TE gap above band 1 of a hexagonal photonic crystal of round holes, with plane group p6mm

Light in the plane of an infinite crystal obeys −∇·(∇H/ε) = (2πν)² H, for the field perpendicular to the plane, where ν is 1 over the vacuum wavelength. The cell is spanned by two unit vectors 120° apart. With centres in fractional coordinates, ε = 1 in a disc of radius 0.42 centred at (0, 0); and ε = 9 elsewhere. Bound max ν₁(k) and min ν₂(k) over the Brillouin zone.

Bounds, including that on |k|, are rounded outwards (lower ones down, upper ones up). So are the percentages that bound gap/midgap, which come from the printed bounds on ν.

Wave vectors are listed in the reciprocal basis, so exp(2πi G·r) is periodic for integers G = (h, j), and |G|² = (4/3)[h² + hj + j²]. The discs fill f = π×0.42²/(√3/2) ≈ 0.6399 of the cell. So 1/ε has mean 0.6799 and Fourier coefficients (8/9) × f F S, where F = 2J₁(x)/x at x = 2π|G| × radius, and S is the mean of exp(−2πi G·r) over the centres. These are the first few, with each entry calculated from unrounded values:

G | G² | x | F | S | coefficient
(1, 0) | 4/3 | 3.05 | 0.211 | 1 | 0.1199
(1, 1) | 4 | 5.28 | −0.131 | 1 | −0.0745
(2, 0) | 16/3 | 6.09 | −0.084 | 1 | −0.0480
(2, 1) | 28/3 | 8.06 | 0.060 | 1 | 0.0343
(3, 0) | 12 | 9.14 | 0.050 | 1 | 0.0282
(2, 2) | 16 | 10.56 | −0.017 | 1 | −0.0099
(3, 1) | 52/3 | 10.99 | −0.032 | 1 | −0.0181

Write [g] for a function's matrix in the kept plane waves. Ritz's method, with [1/ε], gives upper bounds. By Cauchy–Schwarz, multiplication by a positive g is at least the operator that is [1/g]⁻¹ on those waves and 0 on the rest. Apply that to g = 1/ε − 1/c, with a constant c > 9. The omitted waves then decouple and see ε = c. So replacing [1/ε] by 1/c + [1/g]⁻¹ gives lower bounds, so long as each omitted wave has |k + G|² ≥ cν².

For example, at k = (1/2, 0) keep the two waves with |k + G|² = 1/3, the next having 1. The better standing wave puts 0.6399 − 0.1349 of its squared gradient in the discs, so ν₁² ≤ (1/3)×(0.5050/1 + 0.4950/9), or ν₁ ≤ 0.433. For ν = 0.232, c ≈ 18.58, and the replacement's smaller eigenvalue is 1/c + 1/(0.5050×1.0569 + 0.4950×17.455) ≈ 0.1628, at least ν²/|k|² ≈ 0.1615. So ν₁ ≥ 0.232 there.

Symmetry and time reversal leave 1/12 of the zone, a triangle with corners Γ = (0, 0), M = (1/2, 0) and K = (1/3, 1/3). There |k| ≤ 0.6667, so c = (least omitted |G| − 0.6667)²/0.65², rounded down, serves up to ν = 0.65. The usual inverse rule, [ε]⁻¹, is the limit c → ∞, which has no such guarantee. Where a coarse search puts the edges:

waves | next G² | c | ν₁ at K | ν₂ at M | ν₂ by the inverse rule | time
19 | 28/3 | 13.5 | [0.278, 0.411] | [0.418, 0.510] | 0.453 | 6 ms
61 | 76/3 | 45.1 | [0.295, 0.335] | [0.452, 0.495] | 0.456 | 10 ms
199 | 76 | 153 | [0.297, 0.314] | [0.459, 0.479] | 0.460 | 55 ms
595 | 676/3 | 487 | [0.2978, 0.3061] | [0.461, 0.474] | 0.462 | 0.5 s

With 595 waves, the symmetry points and corners have:

k | vacuum ν² | ν₁ | ν₂
Γ | 0, 4/3 (×6) | [0.000, 0.001] | [0.608, 0.633]
M | 1/3 (×2) | [0.271, 0.279] | [0.461, 0.474]
K | 4/9 (×3) | [0.297, 0.307] | [0.493, 0.507]

The quadratic form is convex in k. So on a triangle, the top Ritz value in the centre's lowest state is greatest at a corner, and bounds ν₁ from above. Five triangles give ν₁ ≤ 0.360:

corners | its ν there
Γ, (1/4, 0), (1/6, 1/6) | 0.119, 0.184, 0.216
(1/6, 1/6), (1/3, 1/12), (1/4, 1/4) | 0.210, 0.257, 0.286
(1/4, 0), M, (1/6, 1/6) | 0.190, 0.345, 0.221
(1/4, 1/4), (1/3, 1/12), K | 0.280, 0.279, 0.350
(1/3, 1/12), M, K | 0.278, 0.305, 0.360

For ν₂, take the lower-bound form, replace it by its tangent in k at the centre, and add a large penalty, of rank one, on its own lowest state there. The least eigenvalue is then at most ν₂², and concave in k, so it's least at a corner. Five triangles give ν₂ ≥ 0.431:

corners | its ν there
Γ, (1/4, 0), (1/6, 1/6) | 0.603, 0.552, 0.546
(1/6, 1/6), M, K | 0.524, 0.431, 0.445
(1/4, 0), (1/3, 1/12), (1/6, 1/6) | 0.554, 0.488, 0.556
(1/4, 0), (3/8, 0), (1/3, 1/12) | 0.551, 0.492, 0.492
(3/8, 0), M, (1/3, 1/12) | 0.491, 0.444, 0.492

Now bisect the worst cell repeatedly, each half keeping its parent's bound if that is better.

triangles | max ν₁ ≤ | min ν₂ ≥ | gap/midgap ≥ | time
1 + 1 | 0.415 | 0.377 | not proved | 0.3 s
5 + 5 | 0.360 | 0.431 | 17.9% | 2.1 s
20 + 20 | 0.307 | 0.461 | 40.1% | 8.1 s
80 + 20 | 0.307 | 0.461 | 40.1% | 13 s

So 0.307 < ν < 0.461 has no TE mode. Conversely ν₁ ≥ 0.2978 at K and ν₂ ≤ 0.474 at M, which encloses both edges and limits the ratio to 45.7%. Before rounding, the cutoff's uncertainty in those two levels makes up nearly all of the enclosures' combined width. Those two Ritz states hold 86% and 26% of their electric energy where ε = 9.

With 301 waves and other sizes:

radius | max ν₁ | min ν₂
0.36 | [0.257, 0.263] | [0.373, 0.389]
0.4 | [0.280, 0.289] | [0.430, 0.448]
0.44 | [0.321, 0.339] | [0.488, 0.503]
0.48 | [0.410, 0.481] | [0.532, 0.542]

Raising ε anywhere lowers every frequency, so 0.339 < ν < 0.43 stays free of TE modes even if each radius errs independently by up to 0.02.